Order of two Bloch levels at W in a face-centred cubic lattice with space group Fm3̄m

A particle in the infinite continuum has H = −∇² + V, with

V = 1.5 C₁
C₁ = cos x cos y cos z

Lengths are in units of a/2π and energies of (2πħ/a)²/2m, for a cube of side a. Reciprocal vectors G = (h, j, l) have integer entries that are all even or all odd, and |G|² = h² + j² + l².

At Bloch vectors ±k, with k = (1, 1/2, 0), sector A is even under (x, y, z) → (x, −y, z) and (x, y, −z), and odd under (−x, y, z). Sector B is even under (−x, y, z), and odd under (−z, y, −x) and (x, −y, z). Bound their lowest levels, E_A and E_B, and Δ = E_B − E_A.

Bounds are rounded outwards (lower ones down, upper ones up). Percentages, and bounds on Δ for this V, come from the printed numbers.

Term by term, V ≥ v = −(1.5×1) = −1.5.

Sector A has symmetrized waves of kinetic energy 1.25, 3.25, 5.25, …, of which ten are needed.

function | kinetic energy t | mean square
f₁ = sin x cos(y/2) | 1.25 | 1/4
f₂ = sin x cos(3y/2) | 3.25 | 1/4
f₃ = sin 2x cos(y/2) cos z | 5.25 | 1/8
f₄ = sin x cos(y/2) cos 2z | 5.25 | 1/8
f₅ = sin 2x cos(3y/2) cos z | 7.25 | 1/8
f₆ = sin x cos(3y/2) cos 2z | 7.25 | 1/8
f₇ = sin 3x cos(y/2) | 9.25 | 1/4
f₈ = sin 3x cos(3y/2) | 11.25 | 1/4
f₉ = sin 3x cos(y/2) cos 2z | 13.25 | 1/8
f₁₀ = sin 3x cos(3y/2) cos 2z | 15.25 | 1/8

C₁f₁ = (1/4) f₃ + (1/4) f₅
Vf₁ = 0.375 f₃ + 0.375 f₅
C₁f₃ = (1/8) f₁ + (1/8) f₂ + (1/8) f₄ + (1/8) f₆ + (1/8) f₇ + (1/8) f₈ + (1/8) f₉ + (1/8) f₁₀
Vf₃ = 0.1875 f₁ + 0.1875 f₂ + 0.1875 f₄ + 0.1875 f₆ + 0.1875 f₇ + 0.1875 f₈ + 0.1875 f₉ + 0.1875 f₁₀

So f₁ has energy θ = 1.25, and squared couplings (after normalization) w₃ = 0.375²/2 = 0.0703125 and w₅ = 0.375²/2 = 0.0703125. Orthogonal to f₁ and f₃, H ≥ t + v ≥ 3.25 − 1.5 = 1.75. So E = 1.2162 is a lower bound if the Schur complement of H − E on f₁ and f₃ is nonnegative. Each other function lowers that by at most the product of its couplings over t + v − E, which leaves 1/4 × [[a, b], [b, c]], with
a = 0.0338 − 0.0703125/4.5338 ≥ 0.01829
c = 2.0169 − (9/256)/0.5338 − (9/512)/2.5338 − (9/512)/4.5338 − (9/256)/6.5338 − (9/256)/8.5338 − (9/512)/10.5338 − (9/512)/12.5338 ≥ 1.92765
b = 0.1875
As a > 0 and ac ≥ b², E_A ≥ 1.2162. From above, f₁ + u f₃ has energy (1.25 + 0.375 u + 2.625 u²)/(1 + 0.5 u²), and u = −0.093 gives E_A ≤ 1.2325.

Sector B starts at t = 1.25, 3.25, 5.25, …, of which six are needed.

function | t | mean square
g₁ = cos x sin(y/2) − sin(y/2) cos z | 1.25 | 1/2
g₂ = cos x sin(3y/2) − sin(3y/2) cos z | 3.25 | 1/2
g₃ = cos 2x sin(y/2) cos z − cos x sin(y/2) cos 2z | 5.25 | 1/4
g₄ = cos 2x sin(3y/2) cos z − cos x sin(3y/2) cos 2z | 7.25 | 1/4
g₅ = cos x sin(5y/2) − sin(5y/2) cos z | 7.25 | 1/2
g₆ = cos 2x sin(5y/2) cos z − cos x sin(5y/2) cos 2z | 11.25 | 1/4

C₁g₁ = (1/4) g₁ − (1/4) g₂ − (1/4) g₃ + (1/4) g₄
Vg₁ = 0.375 g₁ − 0.375 g₂ − 0.375 g₃ + 0.375 g₄
C₁g₂ = −(1/4) g₁ + (1/4) g₃ − (1/4) g₅ + (1/4) g₆
Vg₂ = −0.375 g₁ + 0.375 g₃ − 0.375 g₅ + 0.375 g₆

Here θ = 1.25 + 0.375 = 1.625, and w₂ = 0.375² = 0.140625, w₃ = 0.375²/2 = 0.0703125 and w₄ = 0.375²/2 = 0.0703125. Keeping g₁ and g₂, with E = 1.506 below 5.25 − 1.5:
a = 0.119 − 0.0703125/2.244 − 0.0703125/4.244 ≥ 0.071
c = 1.744 − 0.0703125/2.244 − 0.140625/4.244 − 0.0703125/8.244 ≥ 1.671
|b| = |−0.375 + 0.0703125/2.244| ≤ 0.3437
As a > 0 and ac ≥ b², E_B ≥ 1.506. From above, g₁ + u g₂ has energy (1.625 − 0.75 u + 3.25 u²)/(1 + u²), and u = 0.22 gives E_B ≤ 1.543.

So far 0.2735 ≤ Δ ≤ 0.3268, which already puts A lower. Now let P project on a sector's n functions of least kinetic energy, listed above or not. Ritz's upper bound ignores the rest. Schur's lower bound keeps the couplings to them, but lowers V to −1.5 among them. Aronszajn's lowers W = V + 1.5 ≥ 0 to WP(PWP)⁻¹PW, and also bounds the second level, which Temple's inequality needs.

sector | n | Ritz (upper) | Schur | Aronszajn | Temple | (upper − best lower)/splitting | time
A | 1 | 1.250 | 1.206 | 1.208 | 0.968 | 14% | 6 ms
A | 4 | 1.233 | 1.216 | 1.216 | 1.196 | 5.7% | 4 ms
A | 11 | 1.220436 | 1.220365 | 1.220366 | 1.220029 | 0.023% | 4 ms
A | 25 | 1.22037326 | 1.22037320 | 1.22037320 | 1.22037272 | 2.0×10⁻⁵% | 5 ms
B | 1 | 1.63 | 1.28 | 1.31 | 1.00 | 107% | 4 ms
B | 3 | 1.533 | 1.515 | 1.515 | 1.489 | 6.0% | 5 ms
B | 8 | 1.519272 | 1.519211 | 1.519212 | 1.518874 | 0.020% | 5 ms
B | 18 | 1.51921925 | 1.51921913 | 1.51921913 | 1.51921786 | 4.0×10⁻⁵% | 6 ms

Hence 0.29884587 ≤ Δ ≤ 0.29884605, and A is lower. Among all the levels at this k (uncertified), E_A is shared by bands 2 and 3 and E_B is band 4.

First-order perturbation theory gives Δ = 0.375. Second order gives 1.25 − 0.0703125/4 − 0.0703125/6 ≈ 1.22070 for A, which is provably too high, by about 0.11% of |Δ|. For B it gives 1.625 − 0.140625/2 − 0.0703125/4 − 0.0703125/6 ≈ 1.52539, which is provably too high, by about 2.1% of |Δ|.

With λV in place of V, the two unrounded second-order sums predict Δ ≈ 0.375 λ − 0.07031 λ².

λ | predicted | certified Δ
−1 | −0.445 | [−0.438, −0.437]
0.25 | 0.0894 | [0.0892, 0.0893]
0.5 | 0.170 | [0.169, 0.170]
1 | 0.305 | [0.298, 0.299]
2 | 0.469 | [0.436, 0.437]
4 | 0.375 | [0.363, 0.364]